Boundary terms in a cluster bound for the t–J model on a two-dimensional net with triangles, four-rings, 10-rings and four sites per cell at n = 1/4

Spin-½ electrons move on an infinite two-dimensional lattice with sites A, B, C and D in each cell, and the operators c are projected so that no site is doubly occupied. Each cell's bonds, with the far end's cell offset in brackets, are of five types:
  α: A–B
  β: A–C, B–C
  γ: C–D
  δ: C–D(1,0), D–C(1,0)
  ζ: A–B(1,1)
Coordination numbers are 3 for A, B and D, and 5 for C.

  H = Σ_bonds [−t T_ij + J(S_i·S_j − (1/4) n_i n_j)],

with T_ij = Σ_σ (c†_iσ c_jσ + h.c.), n_i = n_i↑ + n_i↓ and S_i the spin at i. Here t = 1 and J = 0.4. There are n = 1/4 electrons per site, or 1 per cell, and e is the ground-state energy per site.

Take the cluster A00 B00 C00 D00 D10 B11, with sites numbered 1 to 6 in that order. Sites are named by position, so B10 is site B of cell (1,0). Which equalities between the means of equivalent operators raise its lower bound on e most, starting from equal weights?

Bounds are rounded outwards (lower ones down, upper ones up). Gaps and percentages come from the printed numbers.

Averaging a ground state over the lattice's symmetries keeps its energy and gives equivalent terms equal means. The equivalent sites are A ~ B. So if a cluster operator h has the same total coefficient, for each type of term, as one cell of H − μ Σ n_i, then 4e − μ = ⟨h⟩, which is at least the lowest level λ of h over all sectors of particle number and Sᶻ. Each bound has its own best μ, and a cluster's means refer to a mixture of the lowest states of h with the right density. The cluster has the bonds α 12, β 13 23, γ 34, δ 35, ζ 16. Equal weights give
  h = −(T_12 + T_13 + T_16 + T_23 + T_34) − 2 T_35 + 0.4(S_1·S_2 + S_1·S_3 + S_1·S_6 + S_2·S_3 + S_3·S_4) − 0.1(n_1 n_2 + n_1 n_3 + n_1 n_6 + n_2 n_3 + n_3 n_4) + 0.8 S_3·S_5 − 0.2 n_3 n_5 − μ[(2/3)(n_1 + n_2 + n_6) + n_3 + 0.5(n_4 + n_5)],
and e ≥ −0.8697 at μ ≈ −2.32. The largest sector has 90 states. Some of the means that should agree are (uncertified)
  T_13 0.488, T_23 0.459;
  S_1·S_3 −0.052, S_2·S_3 −0.034;
  n_1 n_3 0.070, n_2 n_3 0.045;
  n_1 0.292, n_2 0.218, n_6 0.081;
  n_4 0.111, n_5 0.337.

Upper bounds come from trial states. Uncorrelated sites, filled at random, have energy −7/640. A Fermi sea with one fixed spin direction on each site (a net spin of 0.12 per site) gives e ≤ −0.6516. Separate strips holding 19/21 of the bonds, in matrix-product states of bond dimension 120, give e ≤ −0.6562. A gap is the distance from a lower bound to −0.6562, relative to the energy −7/640 + 0.6562 ≈ 0.6453 gained over the uncorrelated sites.

If operators F and G are equivalent in the lattice, a multiple of F − G may be added to h, and the best one forces ⟨F⟩ = ⟨G⟩. We write S_ij = ½ c†_i σ c_j + h.c. (σ being the Pauli matrices). For the five types of operator whose means disagree most, among simple ones on up to three orbitals, imposing just the most violated relation gives
  n_5 − n_4, with mean 0.226: e ≥ −0.8543;
  n_1 − n_6, with mean 0.211: e ≥ −0.8474;
  n_1 T_35 − n_2 T_35, with mean 0.052: e ≥ −0.8677;
  S_2·S_35 − S_1·S_35, with mean 0.038: e ≥ −0.8677;
  T_13 − T_23, with mean 0.029: e ≥ −0.8694.
Each step below makes such trials and keeps the best, reoptimizing all coefficients. An arrow is a translation, and ~ another symmetry.
step | F | G | their sites | ⟨F⟩, ⟨G⟩ before | both after | lower bound | its rise as a share of the starting gap
1 | n_1 | n_6 | A00 ~ B11 | 0.292, 0.081 | 0.198 | −0.8474 | 10%
2 | n_5 | n_4 | D10 → D00 | 0.343, 0.106 | 0.230 | −0.8300 | 8.1%
3 | n_1 T_35 | n_2 T_35 | A00 C00 D10 ~ B00 C00 D10 | 0.065, 0.049 | 0.059 | −0.8295 | 0.2%
4 | T_24 | T_14 | B00 D00 ~ A00 D00 | 0.368, 0.342 | 0.353 | −0.8289 | 0.3%

Steps 3 and 4 bring in operators that h did not contain. Rounded to three decimals, the final certificate, at μ = −2.343, adds to h
  0.856(n_1 − n_6) + 0.549(n_5 − n_4) + 0.4(n_1 T_35 − n_2 T_35) + 0.201(T_24 − T_14).
With 0, 1, 2, … electrons the lowest levels are about 0.00, −0.972, −0.972, −0.28, 0.77, 3.65, 7.59. The proved minimum gives e ≥ [−0.9725 − 2.343]/4 ≥ −0.8289.

Optimizing the weights of H's terms imposes 6 relations and gives −0.8288. Whole families add to that:
family | more relations | lower bound | share of that gap closed
+ n_i n_j | 2 | −0.8285 | 0.2%
+ n_k T_ij | 12 | −0.8285 | 0.2%
+ S_k·S_ij | 12 | −0.8286 | 0.1%
+ S_i·S_j | 2 | −0.8286 | 0.1%
+ the families on up to two orbitals together | 6 | −0.8285 | 0.2%
+ the families on up to three orbitals together | 45 | −0.8285 | 0.2%
The single families' largest mismatches at the optimized weights are n_2 n_5 0.025 against n_1 n_5 0.024; n_2 T_45 0.057 against n_1 T_45 0.055; S_1·S_45 −0.041 against S_2·S_45 −0.043; S_1·S_5 −0.018 against S_2·S_5 −0.019.
The families T_ij, n_k n_i n_j and n_k S_i·S_j, with 17 relations in all, gain next to nothing alone and have no row. The last row took <0.1 s from a warm start, and the four chosen relations reach 99.0% of its gain over their starting point.

The gap 0.1723 of the best bound splits among the terms of H by the difference of their uncertified means:
term | coefficient per site | mean in the bound | in the best trial state | part of the gap
T_ij on α bonds | −0.25 | 0.362 | 0.429 | −0.017
T_ij on β bonds | −0.5 | 0.449 | 0.492 | −0.022
S_i·S_j on β bonds | 0.2 | −0.026 | −0.010 | 0.003
T_ij on γ bonds | −0.25 | 0.515 | 0.384 | 0.033
T_ij on δ bonds | −0.5 | 0.571 | 0.249 | 0.161
T_ij on ζ bonds | −0.25 | 0.337 | 0.281 | 0.014
Nine smaller terms, not listed, make up −0.0003.

Result: −0.8285 ≤ e ≤ −0.6562, a gap of 27%. The lower bound comes from adding the family n_i n_j, by a separate certificate that is not shown.